What an optimal P, Q and G certificate looks like

Example 1: ZnF at 1.95 Å (doublet), in 6-31G*

ZnF, with its nuclei 1.95 Å apart along z. We keep 19 electrons in 38 localized ROHF/6-31G* orbitals of the doublet, and freeze 20 core electrons. Filled in Hartree–Fock: 1 = dxy(Zn), 2 = dx²−y²(Zn), 3 = dyz(Zn), 4 = dxz(Zn), 5 = dz²(Zn), 6 = σ(Zn–F), 7 = sp(F), 8 = px(F), 9 = py(F). Half filled: 10 = s(Zn). Empty: 11 = px(Zn), 12 = py(Zn), 13 = sp(Zn). Outer (empty, and beyond the valence shells): 14–29 = s, px, py, pz, dxy, dyz, dz², dxz, dx²−y², f−3, f−2, f−1, f+0, f+1, f+2, f+3 on Zn; 30–38 = s, px, py, pz, dxy, dyz, dz², dxz, dx²−y² on F.

H is the Hamiltonian in these orbitals, defined by its integrals rounded to doubles, and E₀ is its lowest doublet energy, in this finite basis and not the continuum. Energies are in millihartree, measured from the Hartree–Fock energy, rounded to −1876.91626 hartree. Hartree–Fock means the solution that our iterations reach, which need not be the lowest. Bounds are proved, rounding errors included, and other numbers are only computed. The bounds are rounded outwards, and the windows between them come from the printed numbers. A solve can stop short of its optimum, usually by under 0.1 millihartree, so two solves of the same program can differ slightly.

A lower bound L comes from a semidefinite program that writes H − L as a sum of squares, plus terms that vanish at this electron number and spin. The P, Q and G conditions supply the squares O†O in which O is a sum of terms a_p a_q (P), of terms a†_p a†_q (Q), or of terms a†_p a_q and a constant (G). We take the state with S_z = S.

An upper bound comes from a trial state, for which we try two or more choices of orbitals and starting point, suggested by a rough solve of a larger program that also has squares of cubic operators, and keep the most promising. Apart from the bound, we compute the state's second-order perturbation correction, from a random sample of its terms if there are too many to sum.

A selected-CI trial state of about 500,000 determinants in localized orbitals gives E₀ ≤ −398.5, and second-order perturbation theory would lower its energy by 5.8. P, Q and G give E₀ ≥ −475.6, so the window between the bounds is 77.1 wide.

Each condition splits into blocks by the spin of O. Orbitals are numbered as above, with their spins. Every term of G has its Hartree–Fock mean subtracted. A block's weight is the sum of its squared coefficients, its rank counts its orthogonal squares that weigh over 1 millihartree, and its slack is the mean of its squares in the trial state. The slacks add up to the window, apart from rounding.
block | rank | weight | slack
same-spin P | 659 | 78000 | 9.33
opposite-spin P | 730 | 71000 | 15.59
same-spin Q | 14 | 910 | 0.22
opposite-spin Q | 39 | 4600 | 4.37
spin-conserving G | 428 | 86000 | 39.94
spin-flip G | 348 | 27000 | 7.59

Let Z be a block's Gram matrix, so that its squares sum to Σ Z_AB A†B over its terms A and B. A term's weight is Z_AA. Completing the square on A splits off Z_AA O†O, with O = Σ_B (Z_AB/Z_AA) B. The bound is tight only if O nearly annihilates the ground state. If Hartree–Fock dominates that state, O is built mostly of terms that annihilate Hartree–Fock, and uses the other terms X to cancel what correlation leaves. If X is nearly orthogonal to the rest of those, its best coefficient is about −Σ_B c_B ⟨X†B⟩/⟨X†X⟩, where the c_B are the coefficients of the terms that annihilate Hartree–Fock. Below, means are in the trial state, in thousandths.

Same-spin P. Here are some of its heaviest terms.
term | orbitals | weight
a20↓ a5↓ | outer dz²(Zn) and dz²(Zn) | 590
a19↓ a3↓ | outer dyz(Zn) and dyz(Zn) | 580
a22↓ a2↓ | outer dx²−y²(Zn) and dx²−y²(Zn) | 580
a22↑ a2↑ | outer dx²−y²(Zn) and dx²−y²(Zn) | 570
a19↑ a3↑ | outer dyz(Zn) and dyz(Zn) | 560
a20↑ a5↑ | outer dz²(Zn) and dz²(Zn) | 540
a23↓ a2↓ | outer f−3(Zn) and dx²−y²(Zn) | 480
a26↓ a5↓ | outer f+0(Zn) and dz²(Zn) | 470

Complete the square on a20↓ a5↓. Its largest terms are these.
term B | orbitals | coefficient | ⟨B†B⟩
a20↓ a5↓ | outer dz²(Zn) and dz²(Zn) | 1.00 | 0.24
a22↓ a2↓ | outer dx²−y²(Zn) and dx²−y²(Zn) | 0.35 | 0.14
a18↓ a1↓ | outer dxy(Zn) and dxy(Zn) | 0.35 | 0.14
a21↓ a4↓ | outer dxz(Zn) and dxz(Zn) | 0.21 | 0.18
a19↓ a3↓ | outer dyz(Zn) and dyz(Zn) | 0.21 | 0.18
a26↓ a6↓ | outer f+0(Zn) and σ(Zn–F) | 0.08 | 0.74
a33↓ a5↓ | outer pz(F) and dz²(Zn) | 0.08 | 5.1
With only the terms that annihilate Hartree–Fock, ⟨O†O⟩ would be 0.10. With all its terms it is 0.10.

Complete the square on a19↑ a3↑. Its largest terms are these.
term B | orbitals | coefficient | ⟨B†B⟩
a19↑ a3↑ | outer dyz(Zn) and dyz(Zn) | 1.00 | 0.23
a21↑ a4↑ | outer dxz(Zn) and dxz(Zn) | 0.35 | 0.23
a18↑ a1↑ | outer dxy(Zn) and dxy(Zn) | 0.35 | 0.16
a22↑ a2↑ | outer dx²−y²(Zn) and dx²−y²(Zn) | 0.35 | 0.16
a20↑ a5↑ | outer dz²(Zn) and dz²(Zn) | 0.23 | 0.35
a20↑ a2↑ | outer dz²(Zn) and dx²−y²(Zn) | −0.08 | 4.1
a22↑ a5↑ | outer dx²−y²(Zn) and dz²(Zn) | −0.07 | 4.1
With only the terms that annihilate Hartree–Fock, ⟨O†O⟩ would be 0.14. With all its terms it is 0.14.

Opposite-spin P. Here are some of its heaviest terms.
term | orbitals | weight
a36↑ a36↓ | outer dz²(F) | 340
a37↑ a37↓ | outer dxz(F) | 320
a38↑ a38↓ | outer dx²−y²(F) | 300
a20↑ a5↓ | outer dz²(Zn) and dz²(Zn) | 290
a21↑ a4↓ | outer dxz(Zn) and dxz(Zn) | 290
a5↑ a20↓ | dz²(Zn) and outer dz²(Zn) | 290
a1↑ a18↓ | dxy(Zn) and outer dxy(Zn) | 290
a18↑ a1↓ | outer dxy(Zn) and dxy(Zn) | 280

Complete the square on a36↑ a36↓. The largest term of O that doesn't annihilate Hartree–Fock is X = a7↑ a7↓, for sp(F), with ⟨X†X⟩ = 981. The largest that do are these.
term B | orbitals | coefficient | ⟨B†B⟩ | ⟨X†B⟩
a36↑ a36↓ | outer dz²(F) | 1.00 | 0.57 | −13
a37↑ a37↓ | outer dxz(F) | 0.71 | 0.63 | −11
a35↑ a35↓ | outer dyz(F) | 0.71 | 0.63 | −11
a33↑ a33↓ | outer pz(F) | 0.20 | 1.3 | −21
a38↑ a38↓ | outer dx²−y²(F) | 0.15 | 0.67 | −6
a34↑ a34↓ | outer dxy(F) | 0.15 | 0.67 | −6
a36↑ a30↓ | outer dz²(F) and outer s(F) | 0.09 | 0.0077 | 1
a30↑ a30↓ | outer s(F) | 0.08 | 0.60 | −17
These suggest −(−1.00·13 − 0.71·11 − 0.71·11 − 0.20·21 − 0.15·6 − 0.15·6 + 0.09·1 − 0.08·17)/981 = 0.037 for the coefficient of X, and the certificate has 0.087.
With only the terms that annihilate Hartree–Fock, ⟨O†O⟩ would be 5.9. With all its terms it is 4.6.

Complete the square on a5↑ a20↓. The largest term of O that doesn't annihilate Hartree–Fock is X = a5↑ a5↓, for dz²(Zn), with ⟨X†X⟩ = 988. The largest that do are these.
term B | orbitals | coefficient | ⟨B†B⟩ | ⟨X†B⟩
a5↑ a20↓ | dz²(Zn) and outer dz²(Zn) | 1.00 | 3.4 | 3
a20↑ a5↓ | outer dz²(Zn) and dz²(Zn) | −0.99 | 3.5 | 7
a1↑ a18↓ | dxy(Zn) and outer dxy(Zn) | 0.40 | 3.4 | 0
a2↑ a22↓ | dx²−y²(Zn) and outer dx²−y²(Zn) | 0.40 | 3.4 | 0
a18↑ a1↓ | outer dxy(Zn) and dxy(Zn) | −0.38 | 3.5 | 0
a22↑ a2↓ | outer dx²−y²(Zn) and dx²−y²(Zn) | −0.38 | 3.5 | 0
a4↑ a21↓ | dxz(Zn) and outer dxz(Zn) | 0.23 | 3.4 | 0
These suggest −(1.00·3 − 0.99·7)/988 = 0.004 for the coefficient of X, and the certificate has 0.008.
With only the terms that annihilate Hartree–Fock, ⟨O†O⟩ would be 0.28. With all its terms it is 0.25.

Same-spin Q. Here are some of its heaviest terms.
term | orbitals | weight
a†2↑ a†1↑ | dx²−y²(Zn) and dxy(Zn) | 150
a†2↓ a†1↓ | dx²−y²(Zn) and dxy(Zn) | 110
a†5↑ a†3↑ | dz²(Zn) and dyz(Zn) | 87
a†5↓ a†3↓ | dz²(Zn) and dyz(Zn) | 70
a†3↑ a†1↑ | dyz(Zn) and dxy(Zn) | 33
a†4↑ a†3↑ | dxz(Zn) and dyz(Zn) | 33
a†9↓ a†8↓ | py(F) and px(F) | 29
a†4↓ a†3↓ | dxz(Zn) and dyz(Zn) | 24

Complete the square on a†2↑ a†1↑. The largest term of O that doesn't annihilate Hartree–Fock is X = a†22↑ a†18↑, for outer dx²−y²(Zn) and outer dxy(Zn), with ⟨X†X⟩ = 992. The largest that do are these.
term B | orbitals | coefficient | ⟨B†B⟩ | ⟨X†B⟩
a†2↑ a†1↑ | dx²−y²(Zn) and dxy(Zn) | 1.00 | 0.67 | −21
a†4↑ a†3↑ | dxz(Zn) and dyz(Zn) | 0.46 | 0.44 | −2
a†18↑ a†2↑ | outer dxy(Zn) and dx²−y²(Zn) | 0.03 | 5.2 | 4
a†22↑ a†1↑ | outer dx²−y²(Zn) and dxy(Zn) | −0.03 | 5.2 | −4
These suggest −(−1.00·21 − 0.46·2 + 0.03·4 + 0.03·4)/992 = 0.022 for the coefficient of X, and the certificate has 0.026.
With only the terms that annihilate Hartree–Fock, ⟨O†O⟩ would be 0.86. With all its terms it is 0.26.

Opposite-spin Q. Here are some of its heaviest terms.
term | orbitals | weight
a†7↑ a†7↓ | sp(F) | 320
a†6↑ a†6↓ | σ(Zn–F) | 220
a†2↑ a†2↓ | dx²−y²(Zn) | 220
a†4↑ a†4↓ | dxz(Zn) | 210
a†5↑ a†5↓ | dz²(Zn) | 200
a†8↑ a†8↓ | px(F) | 170
a†1↑ a†2↓ | dxy(Zn) and dx²−y²(Zn) | 120
a†3↑ a†5↓ | dyz(Zn) and dz²(Zn) | 99

Complete the square on a†7↑ a†7↓. The largest term of O that doesn't annihilate Hartree–Fock is X = a†38↑ a†38↓, for outer dx²−y²(F), with ⟨X†X⟩ = 997. The largest that do are these.
term B | orbitals | coefficient | ⟨B†B⟩ | ⟨X†B⟩
a†7↑ a†7↓ | sp(F) | 1.00 | 2.9 | −6
a†9↑ a†9↓ | py(F) | 0.39 | 4.5 | −17
a†8↑ a†8↓ | px(F) | 0.39 | 4.5 | −17
a†6↑ a†6↓ | σ(Zn–F) | 0.27 | 5.9 | −4
a†6↑ a†7↓ | σ(Zn–F) and sp(F) | 0.11 | 1.3 | −3
a†7↑ a†6↓ | sp(F) and σ(Zn–F) | 0.08 | 1.2 | −3
a†7↑ a†30↓ | sp(F) and outer s(F) | −0.06 | 7.7 | 0
These suggest −(−1.00·6 − 0.39·17 − 0.39·17 − 0.27·4 − 0.11·3 − 0.08·3)/997 = 0.021 for the coefficient of X, and the certificate has 0.043.
With only the terms that annihilate Hartree–Fock, ⟨O†O⟩ would be 8.1. With all its terms it is 3.7.

Spin-conserving G. Here are some of its heaviest terms.
term | orbitals | weight
a†5↓ a20↓ | outer dz²(Zn) → dz²(Zn) | 710
a†3↓ a19↓ | outer dyz(Zn) → dyz(Zn) | 710
a†1↓ a18↓ | outer dxy(Zn) → dxy(Zn) | 710
a†2↑ a22↑ | outer dx²−y²(Zn) → dx²−y²(Zn) | 700
a†3↑ a19↑ | outer dyz(Zn) → dyz(Zn) | 690
a†5↑ a20↑ | outer dz²(Zn) → dz²(Zn) | 670
a†2↓ a29↓ | outer f+3(Zn) → dx²−y²(Zn) | 530
a†5↓ a26↓ | outer f+0(Zn) → dz²(Zn) | 530

Complete the square on a†5↓ a20↓. The largest term of O that doesn't annihilate Hartree–Fock is X = a†21↑ a4↑, for dxz(Zn) → outer dxz(Zn), with ⟨X†X⟩ = 994. The largest that do are these.
term B | orbitals | coefficient | ⟨B†B⟩ | ⟨X†B⟩
a†5↓ a20↓ | outer dz²(Zn) → dz²(Zn) | 1.00 | 4.0 | −23
a†5↑ a20↑ | outer dz²(Zn) → dz²(Zn) | 0.72 | 4.1 | −20
a†4↓ a21↓ | outer dxz(Zn) → dxz(Zn) | 0.58 | 4.2 | −28
a†3↓ a19↓ | outer dyz(Zn) → dyz(Zn) | 0.58 | 4.2 | −21
a†2↓ a22↓ | outer dx²−y²(Zn) → dx²−y²(Zn) | 0.44 | 4.2 | −21
a†1↓ a18↓ | outer dxy(Zn) → dxy(Zn) | 0.44 | 4.2 | −21
a†3↑ a19↑ | outer dyz(Zn) → dyz(Zn) | 0.38 | 4.2 | −18
These suggest −(−1.00·23 − 0.72·20 − 0.58·28 − 0.58·21 − 0.44·21 − 0.44·21 − 0.38·18)/994 = 0.092 for the coefficient of X, and the certificate has 0.109.
With only the terms that annihilate Hartree–Fock, ⟨O†O⟩ would be 95.5. With all its terms it is 1.9.

Complete the square on a†1↓ a18↓. The largest term of O that doesn't annihilate Hartree–Fock is X = a†22↑ a2↑, for dx²−y²(Zn) → outer dx²−y²(Zn), with ⟨X†X⟩ = 994. The largest that do are these.
term B | orbitals | coefficient | ⟨B†B⟩ | ⟨X†B⟩
a†1↓ a18↓ | outer dxy(Zn) → dxy(Zn) | 1.00 | 4.2 | −24
a†1↑ a18↑ | outer dxy(Zn) → dxy(Zn) | 0.73 | 4.3 | −21
a†2↓ a22↓ | outer dx²−y²(Zn) → dx²−y²(Zn) | 0.63 | 4.2 | −29
a†4↓ a21↓ | outer dxz(Zn) → dxz(Zn) | 0.49 | 4.2 | −21
a†3↓ a19↓ | outer dyz(Zn) → dyz(Zn) | 0.49 | 4.2 | −21
a†5↓ a20↓ | outer dz²(Zn) → dz²(Zn) | 0.45 | 4.0 | −20
a†2↑ a22↑ | outer dx²−y²(Zn) → dx²−y²(Zn) | 0.40 | 4.3 | 0
a†4↑ a21↑ | outer dxz(Zn) → dxz(Zn) | 0.35 | 4.2 | −18
These suggest −(−1.00·24 − 0.73·21 − 0.63·29 − 0.49·21 − 0.49·21 − 0.45·20 − 0.35·18)/994 = 0.094 for the coefficient of X, and the certificate has 0.114.
With only the terms that annihilate Hartree–Fock, ⟨O†O⟩ would be 99.5. With all its terms it is 1.9.

Spin-flip G. Here are some of its heaviest terms.
term | orbitals | weight
a†5↓ a26↑ | outer f+0(Zn) → dz²(Zn) | 240
a†1↓ a23↑ | outer f−3(Zn) → dxy(Zn) | 230
a†3↓ a25↑ | outer f−1(Zn) → dyz(Zn) | 230
a†5↑ a26↓ | outer f+0(Zn) → dz²(Zn) | 230
a†1↑ a23↓ | outer f−3(Zn) → dxy(Zn) | 220
a†3↑ a25↓ | outer f−1(Zn) → dyz(Zn) | 220
a†5↓ a25↑ | outer f−1(Zn) → dz²(Zn) | 200
a†4↑ a21↓ | outer dxz(Zn) → dxz(Zn) | 190

Complete the square on a†5↓ a26↑. The largest term of O that doesn't annihilate Hartree–Fock is X = a†10↓ a10↑, for s(Zn), with ⟨X†X⟩ = 978. The largest that do are these.
term B | orbitals | coefficient | ⟨B†B⟩ | ⟨X†B⟩
a†5↓ a26↑ | outer f+0(Zn) → dz²(Zn) | 1.00 | 0.10 | −2
a†3↓ a25↑ | outer f−1(Zn) → dyz(Zn) | 0.81 | 0.099 | −1
a†4↓ a27↑ | outer f+1(Zn) → dxz(Zn) | 0.81 | 0.099 | −1
a†2↓ a28↑ | outer f+2(Zn) → dx²−y²(Zn) | 0.36 | 0.081 | −1
a†1↓ a24↑ | outer f−2(Zn) → dxy(Zn) | 0.36 | 0.081 | −1
These suggest −(−1.00·2 − 0.81·1 − 0.81·1 − 0.36·1 − 0.36·1)/978 = 0.004 for the coefficient of X, and the certificate has 0.009.
With only the terms that annihilate Hartree–Fock, ⟨O†O⟩ would be 0.21. With all its terms it is 0.21.

Complete the square on a†1↓ a23↑. The largest term of O that doesn't annihilate Hartree–Fock is X = a†26↓ a4↑, for dxz(Zn) → outer f+0(Zn), with ⟨X†X⟩ = 994. The largest that do are these.
term B | orbitals | coefficient | ⟨B†B⟩ | ⟨X†B⟩
a†1↓ a23↑ | outer f−3(Zn) → dxy(Zn) | 1.00 | 0.097 | −1
a†2↓ a29↑ | outer f+3(Zn) → dx²−y²(Zn) | 1.00 | 0.097 | −1
a†3↓ a24↑ | outer f−2(Zn) → dyz(Zn) | 0.45 | 0.080 | −3
a†4↓ a28↑ | outer f+2(Zn) → dxz(Zn) | 0.45 | 0.080 | −3
a†5↓ a27↑ | outer f+1(Zn) → dz²(Zn) | 0.25 | 0.086 | 6
a†4↓ a26↑ | outer f+0(Zn) → dxz(Zn) | −0.09 | 0.075 | 3
a†18↓ a23↑ | outer f−3(Zn) → outer dxy(Zn) | −0.08 | 0.75 | 0
a†22↓ a29↑ | outer f+3(Zn) → outer dx²−y²(Zn) | −0.08 | 0.75 | 0
These suggest −(−1.00·1 − 1.00·1 − 0.45·3 − 0.45·3 + 0.25·6 − 0.09·3)/994 = 0.003 for the coefficient of X, and the certificate has 0.007.
With only the terms that annihilate Hartree–Fock, ⟨O†O⟩ would be 0.13. With all its terms it is 0.13.

Example 2: SiF at 1.48 Å (doublet), in cc-pVTZ

The definitions and methods carry over from above, with every symbol now referring to this example.

SiF, with its nuclei 1.48 Å apart along z. We keep 11 electrons in 58 localized ROHF/cc-pVTZ orbitals of the doublet, and freeze 12 core electrons. Filled in Hartree–Fock: 1 = s(Si), 2 = σ(Si–F), 3 = sp(F), 4 = px(F), 5 = py(F). Half filled: 6 = px(Si). Empty: 7 = py(Si), 8 = σ*(Si–F). Outer (empty, and beyond the valence shells): 9–33 = s, s′, px, py, pz, px′, py′, pz′, dxy, dyz, dz², dxz, dx²−y², dxy′, dyz′, dz²′, dxz′, dx²−y²′, f−3, f−2, f−1, f+0, f+1, f+2, f+3 on Si; 34–58 = s, s′, px, py, pz, px′, py′, pz′, dxy, dyz, dz², dxz, dx²−y², dxy′, dyz′, dz²′, dxz′, dx²−y²′, f−3, f−2, f−1, f+0, f+1, f+2, f+3 on F.

Energies are in millihartree, measured from the Hartree–Fock energy, rounded to −388.39941 hartree.

A selected-CI trial state of about 1 million determinants in natural orbitals gives E₀ ≤ −347.3, and second-order perturbation theory would lower its energy by 7.0. P, Q and G give E₀ ≥ −421.6, so the window between the bounds is 74.3 wide.

block | rank | weight | slack
same-spin P | 2502 | 420000 | 8.89
opposite-spin P | 2671 | 470000 | 16.00
same-spin Q | 2 | 16 | 0.05
opposite-spin Q | 11 | 1700 | 2.74
spin-conserving G | 469 | 230000 | 36.22
spin-flip G | 377 | 78000 | 10.32

Same-spin P. Here are some of its heaviest terms.
term | orbitals | weight
a35↓ a3↓ | outer s′(F) and sp(F) | 1800
a35↑ a3↑ | outer s′(F) and sp(F) | 1700
a49↓ a3↓ | outer dz²′(F) and sp(F) | 1600
a49↑ a3↑ | outer dz²′(F) and sp(F) | 1600
a35↓ a2↓ | outer s′(F) and σ(Si–F) | 1500
a35↑ a2↑ | outer s′(F) and σ(Si–F) | 1500
a50↓ a4↓ | outer dxz′(F) and px(F) | 1500
a48↓ a5↓ | outer dyz′(F) and py(F) | 1500

Complete the square on a35↓ a3↓. Its largest terms are these.
term B | orbitals | coefficient | ⟨B†B⟩
a35↓ a3↓ | outer s′(F) and sp(F) | 1.00 | 0.25
a41↓ a3↓ | outer pz′(F) and sp(F) | 0.46 | 0.53
a39↓ a4↓ | outer px′(F) and px(F) | 0.27 | 0.13
a40↓ a5↓ | outer py′(F) and py(F) | 0.27 | 0.13
a50↓ a4↓ | outer dxz′(F) and px(F) | −0.24 | 0.10
a48↓ a5↓ | outer dyz′(F) and py(F) | −0.24 | 0.11
a35↓ a2↓ | outer s′(F) and σ(Si–F) | 0.23 | 0.11
With only the terms that annihilate Hartree–Fock, ⟨O†O⟩ would be 0.01. With all its terms it is 0.01.

Complete the square on a35↑ a3↑. Its largest terms are these.
term B | orbitals | coefficient | ⟨B†B⟩
a35↑ a3↑ | outer s′(F) and sp(F) | 1.00 | 0.25
a41↑ a3↑ | outer pz′(F) and sp(F) | 0.46 | 0.54
a39↑ a4↑ | outer px′(F) and px(F) | 0.26 | 0.26
a40↑ a5↑ | outer py′(F) and py(F) | 0.26 | 0.13
a50↑ a4↑ | outer dxz′(F) and px(F) | −0.24 | 0.13
With only the terms that annihilate Hartree–Fock, ⟨O†O⟩ would be 0.01. With all its terms it is 0.01.

Opposite-spin P. Here are some of its heaviest terms.
term | orbitals | weight
a35↑ a35↓ | outer s′(F) | 1200
a49↑ a3↓ | outer dz²′(F) and sp(F) | 920
a35↑ a3↓ | outer s′(F) and sp(F) | 920
a3↑ a49↓ | sp(F) and outer dz²′(F) | 900
a3↑ a35↓ | sp(F) and outer s′(F) | 880
a35↑ a2↓ | outer s′(F) and σ(Si–F) | 820
a50↑ a4↓ | outer dxz′(F) and px(F) | 810
a2↑ a35↓ | σ(Si–F) and outer s′(F) | 800

Complete the square on a35↑ a35↓. The largest term of O that doesn't annihilate Hartree–Fock is X = a4↑ a4↓, for px(F), with ⟨X†X⟩ = 973. The largest that do are these.
term B | orbitals | coefficient | ⟨B†B⟩ | ⟨X†B⟩
a35↑ a35↓ | outer s′(F) | 1.00 | 0.026 | −2
a41↑ a41↓ | outer pz′(F) | 0.18 | 0.21 | −2
a40↑ a40↓ | outer py′(F) | 0.17 | 0.21 | −2
a39↑ a39↓ | outer px′(F) | 0.17 | 0.25 | −14
a35↑ a19↓ | outer s′(F) and outer dz²(Si) | −0.11 | 0.0067 | 1
These suggest −(−1.00·2 − 0.18·2 − 0.17·2 − 0.17·14 − 0.11·1)/973 = 0.005 for the coefficient of X, and the certificate has 0.015.
With only the terms that annihilate Hartree–Fock, ⟨O†O⟩ would be 0.43. With all its terms it is 0.10.

Complete the square on a50↑ a4↓. Its largest terms are these.
term B | orbitals | coefficient | ⟨B†B⟩
a50↑ a4↓ | outer dxz′(F) and px(F) | 1.00 | 0.17
a4↑ a50↓ | px(F) and outer dxz′(F) | −0.78 | 0.14
a51↑ a3↓ | outer dx²−y²′(F) and sp(F) | 0.32 | 0.15
a3↑ a51↓ | sp(F) and outer dx²−y²′(F) | −0.31 | 0.15
a3↑ a35↓ | sp(F) and outer s′(F) | 0.27 | 0.28
a35↑ a3↓ | outer s′(F) and sp(F) | −0.24 | 0.28
With only the terms that annihilate Hartree–Fock, ⟨O†O⟩ would be 0.11. With all its terms it is 0.10.

Opposite-spin Q. Here are some of its heaviest terms.
term | orbitals | weight
a†3↑ a†3↓ | sp(F) | 220
a†2↑ a†2↓ | σ(Si–F) | 190
a†4↑ a†4↓ | px(F) | 180
a†5↑ a†5↓ | py(F) | 180
a†2↑ a†5↓ | σ(Si–F) and py(F) | 85
a†4↑ a†2↓ | px(F) and σ(Si–F) | 73
a†5↑ a†2↓ | py(F) and σ(Si–F) | 73
a†3↑ a†4↓ | sp(F) and px(F) | 67

Complete the square on a†3↑ a†3↓. The largest term of O that doesn't annihilate Hartree–Fock is X = a†44↑ a†44↓, for outer dz²(F), with ⟨X†X⟩ = 996. The largest that do are these.
term B | orbitals | coefficient | ⟨B†B⟩ | ⟨X†B⟩
a†3↑ a†3↓ | sp(F) | 1.00 | 4.0 | −18
a†4↑ a†4↓ | px(F) | 0.36 | 4.7 | −7
a†5↑ a†5↓ | py(F) | 0.36 | 6.2 | −7
a†2↑ a†2↓ | σ(Si–F) | 0.15 | 3.1 | −12
a†7↑ a†5↓ | py(Si) and py(F) | −0.07 | 15.7 | 0
a†38↑ a†3↓ | outer pz(F) and sp(F) | 0.06 | 11.0 | 0
These suggest −(−1.00·18 − 0.36·7 − 0.36·7 − 0.15·12)/996 = 0.025 for the coefficient of X, and the certificate has 0.037.
With only the terms that annihilate Hartree–Fock, ⟨O†O⟩ would be 9.0. With all its terms it is 2.2.

Spin-conserving G. Here are some of its heaviest terms.
term | orbitals | weight
a†3↓ a35↓ | outer s′(F) → sp(F) | 1800
a†3↑ a35↑ | outer s′(F) → sp(F) | 1700
a†2↓ a35↓ | outer s′(F) → σ(Si–F) | 1600
a†2↑ a35↑ | outer s′(F) → σ(Si–F) | 1600
a†3↑ a49↑ | outer dz²′(F) → sp(F) | 1600
a†4↓ a50↓ | outer dxz′(F) → px(F) | 1400
a†3↓ a48↓ | outer dyz′(F) → sp(F) | 1300
a†4↓ a51↓ | outer dx²−y²′(F) → px(F) | 1300

Complete the square on a†3↓ a35↓. The largest term of O that doesn't annihilate Hartree–Fock is X = a†39↑ a4↑, for px(F) → outer px′(F), with ⟨X†X⟩ = 986. The largest that do are these.
term B | orbitals | coefficient | ⟨B†B⟩ | ⟨X†B⟩
a†3↓ a35↓ | outer s′(F) → sp(F) | 1.00 | 0.090 | −3
a†3↑ a35↑ | outer s′(F) → sp(F) | 0.57 | 0.089 | −2
a†3↓ a41↓ | outer pz′(F) → sp(F) | 0.48 | 0.97 | −8
a†4↓ a39↓ | outer px′(F) → px(F) | 0.34 | 1.4 | −14
a†5↓ a40↓ | outer py′(F) → py(F) | 0.34 | 1.4 | −10
a†2↓ a35↓ | outer s′(F) → σ(Si–F) | 0.29 | 0.22 | −5
a†3↑ a41↑ | outer pz′(F) → sp(F) | 0.29 | 0.97 | −6
a†4↓ a50↓ | outer dxz′(F) → px(F) | −0.25 | 0.097 | 0
These suggest −(−1.00·3 − 0.57·2 − 0.48·8 − 0.34·14 − 0.34·10 − 0.29·5 − 0.29·6)/986 = 0.020 for the coefficient of X, and the certificate has 0.021.
With only the terms that annihilate Hartree–Fock, ⟨O†O⟩ would be 3.9. With all its terms it is 0.14.

Complete the square on a†3↓ a48↓. The largest term of O that doesn't annihilate Hartree–Fock is X = a†43↑ a3↑, for sp(F) → outer dyz(F), with ⟨X†X⟩ = 986. The largest that do are these.
term B | orbitals | coefficient | ⟨B†B⟩ | ⟨X†B⟩
a†3↓ a48↓ | outer dyz′(F) → sp(F) | 1.00 | 0.061 | 1
a†3↑ a48↑ | outer dyz′(F) → sp(F) | 0.60 | 0.061 | 0
a†4↓ a47↓ | outer dxy′(F) → px(F) | 0.42 | 0.080 | 0
a†5↓ a51↓ | outer dx²−y²′(F) → py(F) | −0.42 | 0.078 | 0
a†5↓ a35↓ | outer s′(F) → py(F) | −0.33 | 0.047 | 1
These suggest −(1.00·1 − 0.33·1)/986 = −0.001 for the coefficient of X, and the certificate has −0.014.
With only the terms that annihilate Hartree–Fock, ⟨O†O⟩ would be 1.5. With all its terms it is 0.17.

Spin-flip G. Here are some of its heaviest terms.
term | orbitals | weight
a†3↓ a49↑ | outer dz²′(F) → sp(F) | 630
a†3↑ a49↓ | outer dz²′(F) → sp(F) | 620
a†3↓ a35↑ | outer s′(F) → sp(F) | 620
a†3↑ a35↓ | outer s′(F) → sp(F) | 610
a†2↑ a35↓ | outer s′(F) → σ(Si–F) | 580
a†2↓ a35↑ | outer s′(F) → σ(Si–F) | 560
a†5↓ a48↑ | outer dyz′(F) → py(F) | 530
a†5↓ a58↑ | outer f+3(F) → py(F) | 520

Complete the square on a†3↓ a49↑. The largest term of O that doesn't annihilate Hartree–Fock is X = a†34↓ a3↑, for sp(F) → outer s(F), with ⟨X†X⟩ = 986. The largest that do are these.
term B | orbitals | coefficient | ⟨B†B⟩ | ⟨X†B⟩
a†3↓ a49↑ | outer dz²′(F) → sp(F) | 1.00 | 0.048 | −2
a†4↓ a50↑ | outer dxz′(F) → px(F) | 0.46 | 0.057 | −3
a†5↓ a48↑ | outer dyz′(F) → py(F) | 0.46 | 0.053 | −3
a†3↓ a55↑ | outer f+0(F) → sp(F) | −0.33 | 0.047 | 0
a†3↓ a41↑ | outer pz′(F) → sp(F) | −0.23 | 0.41 | 9
a†3↓ a34↑ | outer s(F) → sp(F) | −0.22 | 0.74 | 14
a†2↓ a35↑ | outer s′(F) → σ(Si–F) | 0.21 | 0.081 | 1
a†4↓ a56↑ | outer f+1(F) → px(F) | −0.20 | 0.039 | 0
These suggest −(−1.00·2 − 0.46·3 − 0.46·3 − 0.23·9 − 0.22·14 + 0.21·1)/986 = 0.010 for the coefficient of X, and the certificate has 0.011.
With only the terms that annihilate Hartree–Fock, ⟨O†O⟩ would be 0.53. With all its terms it is 0.09.

Complete the square on a†3↑ a49↓. The largest term of O that doesn't annihilate Hartree–Fock is X = a†34↑ a3↓, for sp(F) → outer s(F), with ⟨X†X⟩ = 986. The largest that do are these.
term B | orbitals | coefficient | ⟨B†B⟩ | ⟨X†B⟩
a†3↑ a49↓ | outer dz²′(F) → sp(F) | 1.00 | 0.048 | −2
a†4↑ a50↓ | outer dxz′(F) → px(F) | 0.46 | 0.053 | −3
a†5↑ a48↓ | outer dyz′(F) → py(F) | 0.46 | 0.053 | −3
a†3↑ a55↓ | outer f+0(F) → sp(F) | −0.30 | 0.046 | 0
a†2↑ a49↓ | outer dz²′(F) → σ(Si–F) | −0.25 | 0.047 | 1
a†3↑ a34↓ | outer s(F) → sp(F) | −0.24 | 0.73 | 14
These suggest −(−1.00·2 − 0.46·3 − 0.46·3 − 0.25·1 − 0.24·14)/986 = 0.008 for the coefficient of X, and the certificate has 0.012.
With only the terms that annihilate Hartree–Fock, ⟨O†O⟩ would be 0.58. With all its terms it is 0.09.